Nine particles with a nuclear force without exchange: the lowest level of each permutation symmetry

Nine particles of equal mass move in the three-dimensional continuum at zero total momentum, with H = Σpᵢ²/2m + Σv(rᵢⱼ) over 36 pairs and v(r) = −140 exp(−1.45r). Units are MeV and fm, with ħ²/m = 41.47. Functions of their positions are sorted by Young diagrams, from the symmetric [9] to the antisymmetric [1,1,1,1,1,1,1,1,1]. Bound the bottom E of the spectrum for each diagram with at most four columns (as spin and isospin require of nucleons) and at most four rows. Which orderings follow?

Bounds are rounded outwards (lower ones down, upper ones up). Gaps come from the printed numbers.

Pairs. At zero total momentum H is the sum over pairs of ap² + v with a = 82.94/9 (Hall–Post), so an even pair is above that operator's lowest even level, and an odd pair above its lowest odd one (0 if there is none). These are at least −23.24 and −0.21. On average, even pairs outnumber odd ones by the diagram's content, Σ(column − row).
Stars. H is also half the sum, over each choice of a central particle, of the others moving independently around it in ap² + v with a = 41.47/8 (Lévy-Leblond). They must fill its levels as if each column of the diagram were one kind of fermion. Let Fₙ be the sum of the lowest n states; labels such as 1p count the levels within a partial wave. A column of length n then contributes [(9 − n)Fₙ + nFₙ₋₁]/2. The lowest states are at or above −36.29 (1s) and −9.36 (1p ×3).
diagram | content | even, odd pairs | pairs: E ≥
[4,4,1] | 6 | 21, 15 | −491.2
[4,3,2] | 3 | 19.5, 16.5 | −456.7
[4,3,1,1] | 1 | 18.5, 17.5 | −433.7
[4,2,2,1] | −1 | 17.5, 18.5 | −410.6
[3,3,3] | 0 | 18, 18 | −422.1
[3,3,2,1] | −3 | 16.5, 19.5 | −387.6
[3,2,2,2] | −6 | 15, 21 | −353.1
Stars beat pairs for none of these; for [3,2,2,2] they give 5 F₄ + 4 F₃ + 4 F₁ ≥ −687.1.

Upper bounds come from one determinant for each column, a product that has exactly that symmetry because the columns fill nested sets of oscillator orbitals, the lowest being exp(−r²/2s), filled in the order x, y, z, xx, xy, xz, yy, …. With Q quanta, their internal kinetic energy is 41.47(Q + 12)/2s, and their potential energy is a sum of Talmi integrals Iₖ, the means of v in the densities r²ᵏ exp(−r²/2s). The gap to the best lower bound is relative to the size of the lower bound.
diagram | Q | ⟨V⟩ | s | E ≤ | gap
[4,4,1] | 5 | (75/4)I₀ + 12I₁ + (21/4)I₂ | 0.541 | −234.9 | 52%
[4,3,2] | 5 | (35/2)I₀ + (29/2)I₁ + 4I₂ | 0.541 | −226.2 | 50%
[4,3,1,1] | 5 | (67/4)I₀ + 16I₁ + (13/4)I₂ | 0.542 | −221.0 | 49%
[4,2,2,1] | 5 | 16I₀ + (35/2)I₁ + (5/2)I₂ | 0.542 | −215.8 | 47%
[3,3,3] | 6 | 15I₀ + 15I₁ + 6I₂ | 0.629 | −144.5 | 66%
[3,3,2,1] | 6 | (55/4)I₀ + (35/2)I₁ + (19/4)I₂ | 0.63 | −135.9 | 65%
[3,2,2,2] | 6 | (51/4)I₀ + (39/2)I₁ + (15/4)I₂ | 0.632 | −129.1 | 63%

What follows. The bounds order 0 of the 21 pairs of diagrams.